Heat-bath dynamics of the paths of a 3-state Markov chain

A doubly infinite sequence of the letters a, b, c is a stationary Markov chain, whose transition matrix is [[2,2,0], [3,0,1], [1,2,1]]/4. At rate 1 each site is redrawn given all the others. Bound the generator's gap Δ in equilibrium.

All bounds are rounded outwards (lower ones down, upper ones up). The percentage width comes from the printed bounds, as does the percentage after “at least”, which is rounded down.

Minus the generator is H = Σhᵢ, with projectors hᵢ = 1 − (conditional average over site i). In each context, with a dot for that site, the odds of a:b:c are
2:3:0 in a·a
6:0:1 in b·a
3:0:1 in b·b
2:6:1 in c·a
1:0:1 in c·b
0:2:1 in c·c
Elsewhere its value is forced.
The moves connect all fillings of 4 or more sites, so only constants are invariant.

Path coupling gives Δ ≥ κ if a one-site difference between two copies always heals faster, by κ, than it spreads. The same update rule extends to forbidden configurations, so the copies may pass through those. The difference heals at rate 1, and spreads at the total variation by which it shifts a neighbour's law. When the site beyond is a, b, c, that is:
difference | left | right | worst total
a/b | 3/5, 3/28, 2/3 | 3/5, 1/4, 1 | 5/3
a/c | 2/5, 6/7, 2/9 | 8/45, 1/2, 1/3 | 19/14
b/c | 1, 3/4, 2/3 | 2/3, 1/4, 2/3 | 5/3
So κ = 1 − 5/3 = −2/3, which fails.

On 2 free sites (in parentheses) between fixed ones, the slowest blocks of H are
a(aa,ab,ba,bc)a: [[42,−21,−21,0], [−14,14,0,0], [−14,0,19,−5], [0,0,−30,30]]/35, characteristic polynomial x(x − 1)(175x² − 350x + 102), eigenvalues 0, (35 − √511)/35, 1, (35 + √511)/35
b(aa,ca,cc)b: [[2,−2,0], [−12,19,−7], [0,−7,7]]/14, characteristic polynomial x(7x² − 14x + 4), eigenvalues 0, (7 − √21)/7, (7 + √21)/7
c(aa,ab,ba,bc,ca,cb,cc)a: [[868,−378,−420,0,−70,0,0], [−252,567,0,0,0,−315,0], [−140,0,300,−90,−70,0,0], [0,0,−540,750,0,0,−210], [−140,0,−420,0,1050,−420,−70], [0,−315,0,0,−140,525,−70], [0,0,0,−420,−140,−420,980]]/630, characteristic polynomial x(x − 2)²(5670x⁴ − 22680x³ + 31465x² − 17570x + 3179), eigenvalues 0, 0.349, 0.837, 1.16, 1.65, …
c(ab,bc,cb,cc)c: [[3,0,−3,0], [0,2,0,−2], [−3,0,5,−2], [0,−4,−4,8]]/6, characteristic polynomial x(x − 1)(18x² − 36x + 7), eigenvalues 0, (6 − √22)/6, 1, (6 + √22)/6

A short certificate, checked exactly, is M = 0.34{h₁,h₂} + 0.5{h₂,h₃} + 0.16{h₃,h₄} + 0.6{h₁,h₃} + 0.4{h₂,h₄} + {h₁,h₄} + ΣᵢΣ_P aᵢ(P) Pᵢ ≥ 0, where h = ΣP, with one projector P for each context:
context | a₁, a₂, a₃, a₄ | 1 − Σa
a·a | 0.18, 0.43, 0.3, 0.05 | 0.04
b·a | 0.2, 0.42, 0.28, 0.06 | 0.04
b·b | 0.1, 0.4, 0.4, 0.06 | 0.04
c·a | 0.4, 0.3, 0.2, 0.06 | 0.04
c·b | −0.02, 0.45, 0.42, 0.11 | 0.04
c·c | −0.04, 0.4, 0.5, 0.1 | 0.04
The anticommutators have total weight 1 at each distance up to 3, as in H², and farther terms commute and have products ≥ 0. So the translates of M add up to at most H² − 0.04H, and Δ ≥ 0.04.

The transfer matrix on a, b, c is [[2,2,0], [3,0,1], [1,2,1]]/4. From (2x + 1)(4x − 1)(x − 1) = 0 its top eigenvalue is 1, with left vector (5, 3, 1) and right (1, 1, 1). So P(aa) = 5/18, P(ab) = 5/18, P(ba) = 1/4, P(bc) = 1/12, P(ca) = 1/36, P(cb) = 1/18, P(cc) = 1/36.

Upper bounds. A test function Σₓe^(ikx)uₓ gives Δ ≤ f/S, its Dirichlet form over its variance, per site. Below, [w] is 1 where the string w occurs and 0 elsewhere. For u = [b] at k = π, f sums probability × rate × |change|² over one direction of each move that contributes: a(b→a)a 5/24 × 2/5 × 1; c(b→a)a 1/24 × 2/9 × 1; c(c→b)a 1/144 × 2/3 × 1; c(c→b)c 1/144 × 2/3 × 1. S is the Fourier sum of the covariances at all distances. The best few distinct bounds from each length of string, with k the best multiple of π/2 or π/3 for each u:
u | mean | covariance at distance 0, 1, … | k | S | f | Δ ≤
[a] | 5/9 | 20/81, −5/162, 25/648 | π | 4/9 | 0.150 | 0.338
[b] | 1/3 | 2/9, −1/9, 1/18 | π | 2/3 | 11/108 | 11/72
[a] − [b] | 2/9 | 68/81, −97/324, 233/1296 | π | 32/15 | 0.437 | 0.205
[b] − [c] | 2/9 | 32/81, −13/81, 29/324 | π | 16/15 | 0.187 | 0.176
[ab] | 5/18 | 65/324, −25/324, 35/1296 | π | 17/36 | 35/288 | 35/136
[ba] | 1/4 | 3/16, −1/16, 1/32 | π | 7/16 | 295/2016 | 295/882
[aba] | 5/24 | 95/576, −25/576, 5/144 | π | 67/192 | 43/224 | 258/469
[abc] | 5/72 | 335/5184, −25/5184, −25/5184 | π | 41/576 | 151/4032 | 151/287
Optimizing u on 2, 3, 4, 5, 6 sites (4, 9, 20, 45, 101 parameters, 0.1 s) gives Δ ≤ 0.131, 0.1121, 0.1108, 0.11055, 0.11052 at k = π.

Lower bounds. Let εₘ be the least nonzero level of m consecutive terms with the worst fixed boundary. Terms more than 1 apart commute, so their products are ≥ 0, and ‖h‖ ≤ 1. Squaring the block and adding its translates, as Knabe did, then gives Δ ≥ (mεₘ − 1)/(m − 1), which no length below makes positive. More flexibly, a semidefinite program makes Σᵢⱼhᵢhⱼ/(m − |i − j|) − γΣhᵢ/m + Y⊗1 − 1⊗Y ≥ 0 on the block, where Y acts on the excited states of m − 1 terms, within each class of strings that they connect. Over all translates Y cancels and only distant products are missing, so H² ≥ γH and Δ ≥ γ.
m | largest matrix | εₘ ≥ | that boundary | unknowns in Y | γ | seconds
2 | 7 | 0.2182 | c…c | 8 | fails (≈ −0.48) | 0.02
3 | 16 | 0.0400 | b…c | 62 | 0.0263 | 0.06
4 | 36 | 0.0195 | b…c | 366 | 0.1022 | 0.2
5 | 81 | 0.0196 | a…c | 1983 | 0.10967 | 3
6 | 182 | 0.0211 | b…c | – | not run | 0.04
7 | 409 | 0.0218 | a…c | – | not run | 0.2

What mattered at m = 5. Each version of that inequality is limited by a worst block state (uncertified), whose products at distance 0, 1, … add up to about the best γ, in units of its energy. With Y = 0 it has <1, 8, 27, 44, 21% of its energy on successive terms, whereas Y forces equal shares.
version | % of its energy in the leading contexts | products by distance | γ
Y = 0 | c·c: 57, c·b: 23, b·a: 12, b·b: 6, the rest: 2 | 1.000, −1.257, 0.043, 0.004, 0.0002 | none
no products beyond distance 1 | a·a: 80, b·a: 6, c·a: 6, c·c: 3, the rest: 5 | 1.000, −1.017 | none
full | a·a: 73, b·a: 9, c·a: 6, b·b: 5, the rest: 7 | 1.000, −0.957, 0.061, 0.005, 0.001 | 0.10967

So 0.10967 ≤ Δ ≤ 0.11052, a width of 0.77% of the upper bound. The level ε₇ ≤ 0.0219, with ≈0, <1, 1, 7, 26, 44, 22% of its energy on successive terms, lies at least 80% below Δ: the ends put it inside the bulk gap.